Bounds on the magnetization of the Hubbard model on the dimerized chain at n = 1

Spin-½ electrons move on an infinite one-dimensional lattice with sites A and B in each cell. Each cell's bonds, with the far end's cell offset in brackets, are of two types:
  α (strong): A–B, with t = 1
  β (weak): B–A(1), with t = 0.3
Each site has two bonds.

  H = −Σ_bonds t T_ij + Σ_sites (U/2) q_i²,

with T_ij = Σ_σ (c†_iσ c_jσ + h.c.) and q_i = n_i − 1. Here U = 8. There is n = 1 electron per site. Let m be twice the total Sᶻ per site, and e(m) the lowest energy per site at that m. How large can m be in a ground state, with and without a field term −b m?

Bounds are rounded outwards (lower ones down, upper ones up), and the lines' intercepts down; a tiny safety margin can shift even round values. Percentages come from the printed numbers, and the percentage of saturation is rounded up.

Lower bounds come from Anderson's argument. In a symmetry-averaged state equivalent terms have equal means, so one cell of H − 2bSᶻ has the same mean as any cluster operator h with the same total coefficient for each type of term. That mean is at least the lowest level of h over all particle numbers. All sites are equivalent. The coefficients are optimized on the sites A0 B0 A1 B1, and then on A0 B0 A1 B1 A2 B2 A3, there with T_ij and S_i·S_j allowed on further pairs (S_i the spin at i), in 4 s a point. Sites are named by position, so B1 is site B of cell 1. Upper bounds are from matrix-product states of bond dimension up to 56. The gap between the two is given relative to the energy 0.2419 that the lowest trial state gains over uncorrelated sites, filled at random so as to minimize just the on-site terms. These have energy 0.

At m = 1/4, with sites numbered from 1 as listed, the coefficients on four sites, at b = 0.227, round to
  h = −(T_12 + T_34)/2 − 0.3 T_23 + 0.293(q_1² + q_4²)/2 + 7.707(q_2² + q_3²)/2 − 0.437(Sᶻ_1 + Sᶻ_4)/2 − 0.471(Sᶻ_2 + Sᶻ_3)/2.
With 0, 1, 2, … electrons the lowest levels are about 8.00, 3.67, −0.08, −0.31, −0.489, −0.31, −0.08, 3.67, 8.00. The proved minimum gives e ≥ [−0.4888 + 0.227 × 0.5]/2 ≥ −0.1877.

At m = 3/4, the coefficients on four sites, at b = 0.261, round to
  h = −(T_12 + T_34)/2 − 0.3 T_23 + 0.21(q_1² + q_4²)/2 + 7.79(q_2² + q_3²)/2 − 0.475(Sᶻ_1 + Sᶻ_4)/2 − 0.569(Sᶻ_2 + Sᶻ_3)/2.
The levels are about 8.00, 3.60, −0.20, −0.37, −0.522, −0.37, −0.20, 3.60, 8.00. The proved minimum gives e ≥ [−0.5221 + 0.261 × 1.5]/2 = −0.0653.

The table's other lower bounds, including all those on 7 sites, come from separate certificates that are not shown. Unless stated otherwise, what follows uses the better lower bound in each row. Full polarization is m = 1. Each certificate holds at every m, as a line of slope b below e(m).
m | lower bound, 4 sites | lower bound, 7 sites | upper bound | gap | the better bound's line
0 | −0.2440 | −0.2420 | −0.2419 | 0.041% | −0.242
1/4 | −0.1877 | −0.1861 | −0.1855 | 0.25% | −0.2424 + 0.225m
1/3 | −0.1687 | −0.1669 | −0.1662 | 0.29% | −0.2443 + 0.232m
1/2 | −0.1304 | −0.1273 | −0.1266 | 0.29% | −0.2493 + 0.244m
2/3 | −0.0871 | −0.0860 | −0.0854 | 0.25% | −0.2534 + 0.251m
3/4 | −0.0653 | −0.0648 | −0.0643 | 0.21% | −0.2591 + 0.259m
The fully polarized state is a single product state, with e(1) = 0 exactly.

Without a field, no line may lie above a trial energy at the ground state's m. Here the state with m = 0 reaches −0.2419, so m ≤ (−0.2419 + 0.2424)/0.225 ≤ 0.01. That is 1% of saturation at most. The lattice is bipartite with equal sublattices and half filled, so by Lieb's theorem finite periodic samples of even length have singlet ground states. By convexity and spin reversal e(0) is the minimum, so full polarization costs at least 0.0000 + 0.2419 = 0.2419 and at most 0.0000 + 0.2420 = 0.242 per site. To beat the state with m = 3/4, saturation needs b ≥ (0.0000 + 0.0643)/0.25 ≥ 0.257.

In a field, m minimizes e − bm. A line a + sm and a trial value Φ of e − bm then require a + (s − b)m ≤ Φ.
  At b = 0.06 the state with m = 0 reaches −0.2419, so m ≤ (−0.2419 + 0.2424)/(0.225 − 0.06) ≤ 0.01.
  At b = 0.1 the state with m = 0 reaches −0.2419, so m ≤ (−0.2419 + 0.2424)/(0.225 − 0.1) ≤ 0.01.
  At b = 0.16 the state with m = 0 reaches −0.2419, so m ≤ (−0.2419 + 0.2424)/(0.225 − 0.16) ≤ 0.01.
  At b = 0.2 the state with m = 0 reaches −0.2419, so m ≤ (−0.2419 + 0.2424)/(0.225 − 0.2) ≤ 0.02.

Convexity also brackets the field that holds a given m between chords:
  m = 1/4: b ≥ (−0.1861 + 0.2419)/0.25 ≥ 0.22 and b ≤ (−0.1266 + 0.1861)/0.25 ≤ 0.24
  m = 1/3: b ≥ (−0.1669 + 0.2419)/(1/3) ≥ 0.22 and b ≤ (−0.1266 + 0.1669)/(1/6) ≤ 0.25
  m = 1/2: b ≥ (−0.1273 + 0.1662)/(1/6) ≥ 0.23 and b ≤ (−0.0854 + 0.1273)/(1/6) ≤ 0.26
  m = 2/3: b ≥ (−0.0860 + 0.1266)/(1/6) ≥ 0.24 and b ≤ (0.0000 + 0.0860)/(1/3) ≤ 0.26
  m = 3/4: b ≥ (−0.0648 + 0.1266)/0.25 ≥ 0.24 and b ≤ (0.0000 + 0.0648)/0.25 ≤ 0.26